How a Zeeman field on C6 polarizes the rest of pyridine-2-thione

Pyridine-2-thione, C₅H₅NS, is the planar ring NH–C(S)–CH–CH–CH–CH, numbered 1 to 6 in that order, with S7 on C2. The ring atoms lie on a circle in the yz plane, with z pointing from its centre to N1 and numbers increasing from +z towards +y, and outside bonds are radial. It has N1–C2 = 1.38, C2–C3 = 1.44, C3–C4 = 1.37, C4–C5 = 1.43, C5–C6 = 1.37, C6–N1 = 1.36, C2–S7 = 1.68, N–H = 1.01 and C–H = 1.09 Å. Ĥ is the Coulomb Hamiltonian of 8 π electrons (50 more are frozen) in 7 orbitals: π₁² π₂² π₃² π₄² of Hartree–Fock (RHF) in cc-pVDZ, and the 3 virtual π combinations closest to the STO-3G space. Its rounded integrals define a finite-basis problem, not the continuum one. Energies are in Eh, with totals counted from E(RHF) = −644.241 Eh. The Fock levels are π₁ −0.603 (49% on N1), π₂ −0.434 (36% on C4), π₃ −0.408 (24% on C2), π₄ −0.279 (57% on S7), π₅ 0.156 (32% on C4), π₆ 0.214 and π₇ 0.401 (24% on C4). Percentages are uncertified weights of orbitals on atoms and, below, of vectors in excitations i → a of the RHF determinant (only the largest are listed).

ψ is the lowest of 490 ¹A′ states (in Cs), with energy E₀. Let O_b be the π spin S_z on atom b, in Löwdin-orthogonalized projections of the valence STO-3G functions. Adding −εO_a to Ĥ, where a is C6, changes ⟨O_b⟩ by εR_b to first order. Bound R_b, first when b is C4. Bounds are rounded outwards. Widths are taken from the printed bounds; other table entries, intermediate steps and diagnostics use unrounded values.

As an exception, the self-response's ratio to the uncoupled one comes from the printed numbers. Its range is rounded outwards.

R_b = 2⟨f|K⁻¹|g⟩, where K = Ĥ − E₀, and f and g are O_aψ and O_bψ, both triplets. An untimed diagonalization, then verified, supplies ψ and the gap in K ⪰ Δ for each symmetry in which f has a part:
symmetry | states | lowest state | Δ | f consists of | ‖f‖ | ‖g‖ | ⟨f, g⟩
³A′ | 588 | 77% π₄ → π₅ | 0.169 | 23% π₃ → π₆ and 16% π₁ → π₆ | 0.3981 | 0.3971 | 0.0113

For any x and y, with residuals r = f − Kx and s = g − Ky, J = ⟨f, y⟩ + ⟨x, s⟩ is off by ⟨r|K⁻¹|s⟩. As ‖2K⁻¹ − 1/Δ‖ ≤ 1/Δ, R_b lies in 2J + (⟨r, s⟩ ± ‖r‖‖s‖)/Δ (Barnsley–Robinson). With x = y = 0 this is (0.01130 ± 0.3981×0.3971)/0.169 ≈ [−0.87, 1.01]. Taking x = f/ω, with f's mean excitation energy ω = 0.289, and y likewise, gives 0.1578 + (0.01033 ± 0.1806×0.1716)/0.169 ≈ [0.03, 0.41]. Later rows make J stationary in larger spaces: the span of O_cψ over all atoms c, or excitations of the determinant. Widths are relative to the uncertified R_b = 0.234.
x and y | dimension | ms | 2J | centre shift | ± | R_b | relative width | R_a
x = y = 0 | 0 | 2 | 0 | 0.067 | 0.935 | [−0.87, 1.01] | 803% | [0.00, 1.88]
x ∝ f, y ∝ g | 1 | 3 | 0.158 | 0.061 | 0.183 | [0.03, 0.41] | 162% | [1.09, 1.49]
span of all O_cψ | 6 | 3 | 0.152 | 0.102 | 0.142 | [0.11, 0.40] | 124% | [1.16, 1.46]
singles | 12 | 5 | 0.176 | 0.164 | 0.696 | [−0.36, 1.04] | 598% | [0.97, 2.36]
up to doubles | 96 | 6 | 0.155 | 0.2 | 0.631 | [−0.28, 0.99] | 543% | [1.06, 2.30]
up to triples | 312 | 7 | 0.2328 | 0.0085 | 0.0452 | [0.196, 0.287] | 39% | [1.264, 1.357]
up to quadruples | 510 | 12 | 0.2325 | 0.0102 | 0.0217 | [0.221, 0.265] | 19% | [1.270, 1.312]
up to quintuples | 582 | 16 | 0.2342492 | 0.0000077 | 0.0000173 | [0.234239, 0.234275] | 0.015% | [1.273919, 1.273995]

The 6 vectors made from the correlated ψ give an interval 4.4 times narrower than the 96 excitations of the determinant.

For all atoms, beside the uncertified sum over uncoupled RHF orbitals:
b | bonds from C6 | ⟨f, g⟩ | uncoupled | x ∝ f, y ∝ g | span of all O_cψ | up to quintuples | first of all the trial spaces to fix the sign
C6 | 0 | 0.1585 | 0.367 | [1.09, 1.49] | [1.16, 1.46] | [1.273919, 1.273995] | x ∝ f, y ∝ g
N1 | 1 | −0.0367 | −0.061 | [−0.34, −0.07] | [−0.30, −0.08] | [−0.164664, −0.164586] | x ∝ f, y ∝ g
C5 | 1 | −0.1133 | −0.232 | [−1.17, −0.80] | [−1.16, −0.88] | [−0.988099, −0.988050] | x ∝ f, y ∝ g
C2 | 2 | 0.0034 | −0.005 | [−0.08, 0.21] | [−0.03, 0.17] | [0.059421, 0.059498] | up to triples
C4 | 2 | 0.0113 | 0.003 | [0.03, 0.41] | [0.11, 0.40] | [0.234239, 0.234275] | x ∝ f, y ∝ g
C3 | 3 | −0.0254 | −0.070 | [−0.61, −0.21] | [−0.62, −0.31] | [−0.444530, −0.444484] | x ∝ f, y ∝ g
S7 | 3 | 0.0022 | −0.003 | [−0.07, 0.15] | [−0.04, 0.12] | [0.029494, 0.029572] | up to quadruples

Alternation of the sign with the number of bonds provably fails at S7. The uncoupled estimate has the wrong sign at C2 and S7. By the best bounds on R_a, the self-response is 3.47 to 3.48 times the uncoupled one.